Gap of a frustration-free condensate with 3 modes

N bosons with annihilators a, b, c have the Hamiltonian H/N, where H = 2B₁†B₁ + 3B₂†B₂ and
B₁ = ab − 2b²
B₂ = ac − 2bc
Bound the least nonzero level Δ as N → ∞.

All bounds are rounded outwards (lower ones down, upper ones up). The percentage width comes from the printed bounds.

H is a sum of positive terms hᵢⱼ, one for each pair of particles. On monomials in the creation operators it acts by differentiation, and is an integer matrix. It conserves n(c). Two particles: H = [[2,−8], [−4,16]] on ab,b²; H = [[3,−6], [−6,12]] on ac,bc; and H = 0 on any other pair. So a pair term has norm 18.

Upper bounds. A condensate φ on which every B vanishes has zero energy. Move one boson to an eigenvector of the weighted sum of ∇B∇Bᵀ/|φ|². That state is an eigenstate of H/N up to an error of order 1/√N, so each nonzero eigenvalue x is at least Δ. A search for condensates with low x gave these examples. By amplitudes a:b:c,
1:0:0 has [[0,0,0], [0,2,0], [0,0,3]], x(x − 2)(x − 3) = 0, so Δ ≤ 2.
0:0:1 has [[3,−6,0], [−6,12,0], [0,0,0]], x²(x − 15) = 0, so Δ ≤ 15.
2:1:0 has [[2,−4,0], [−4,8,0], [0,0,0]]/5, x²(x − 2) = 0, so Δ ≤ 2.
12:6:1 has [[75,−150,0], [−150,300,0], [0,0,0]]/181, x²(181x − 375) = 0, so Δ ≤ 375/181.
2:1:1 has [[5,−10,0], [−10,20,0], [0,0,0]]/6, x²(6x − 25) = 0, so Δ ≤ 25/6.
2:1:2 has [[14,−28,0], [−28,56,0], [0,0,0]]/9, x²(9x − 70) = 0, so Δ ≤ 70/9.

Lower bounds. H² sums products of pair terms that coincide (≥ 0), share one particle (T) or are disjoint (R ≥ 0). If T + tR ≥ κH for n particles and some fixed t, averaging over the n-subsets of N particles gives T + tR(n − 3)/(N − 3) ≥ κH(N − 2)/(n − 2). For large N the left side is at most H², so Δ ≥ κ/(n − 2). For n = 3, κ is the least generalized eigenvalue away from the zero mode. On the classes of connected states on which H acts:
a²b,ab²,b³: H = [[4,−8,0], [−8,20,−24], [0,−8,48]], T = [[8,−48,192], [−48,296,−1200], [64,−400,1632]], κ² − 36κ + 4 = 0, κ = 18 − 8√5
a²c,abc,b²c: H = [[6,−6,0], [−12,17,−20], [0,−10,40]], T = [[18,−48,120], [−96,300,−816], [120,−408,1152]], 5κ² − 159κ + 132 = 0, κ = 0.8531
ac²,bc²: H = [[6,−12], [−12,24]], T = [[90,−180], [−180,360]], κ = 15
So Δ ≥ 0.111.
For n = 4, t = 1, κ is the least generalized eigenvalue away from the zero mode. On the classes of connected states on which H acts:
a³b,a²b²,ab³,b⁴: H = [[6,−8,0,0], [−12,24,−24,0], [0,−16,54,−48], [0,0,−12,96]], T + R = [[24,−96,192,0], [−144,624,−1440,1152], [192,−960,2904,−6336], [0,192,−1584,8064]], (κ − 36)(κ² − 90κ + 24) = 0, κ = 45 − √2001
a³c,a²bc,ab²c,b³c: H = [[9,−6,0,0], [−18,22,−20,0], [0,−20,47,−42], [0,0,−14,84]], T + R = [[54,−96,120,0], [−288,650,−1056,840], [360,−1056,2432,−4800], [0,280,−1600,6240]], 35κ³ − 3993κ² + 96578κ − 156480 = 0, κ = 1.744
a²c²,abc²,b²c²: H = [[12,−12,0], [−24,32,−32], [0,−16,64]], T + R = [[252,−348,384], [−696,1338,−2568], [384,−1284,3600]], 4κ² − 309κ + 3957 = 0, κ = 16.21
ac³,bc³: H = [[9,−18], [−18,36]], T + R = [[270,−540], [−540,1080]], κ = 30
So Δ ≥ 0.133.

Lower bounds on Δ as n grows. Knabe's version uses only the n-particle gap ε and the pair term's norm, and the other columns are κ/(n − 2):
n | largest matrix | gap ε of H ≥ | Knabe (ε − 18)/(n − 2) | t = 0 | t = 1 | t = 100 | seconds
3 | 3 | 15.93 | none | 0.111 | 0.111 | 0.111 | 0.02
4 | 4 | 16.9 | none | 0.111 | 0.133 | 0.217 | 0.04
5 | 5 | 17.91 | none | 0.111 | 0.155 | 0.323 | 0.04
7 | 7 | 19 | 1/5 | 0.111 | 0.200 | 0.528 | 0.05
10 | 10 | 20.13 | 0.266 | 0.111 | 0.267 | 0.813 | 0.08
15 | 15 | 22.9 | 0.376 | 0.111 | 0.377 | 1.20 | 0.1
25 | 25 | 31.68 | 0.594 | 0.111 | 0.594 | 1.68 | 0.2

So 1.68 ≤ Δ ≤ 2, a width of 16% of the upper bound. A worst state (uncertified) at n = 25, t = 100 has mean composition 88:12:≈0%, against 80:20:0% for the nearest tied best condensate above.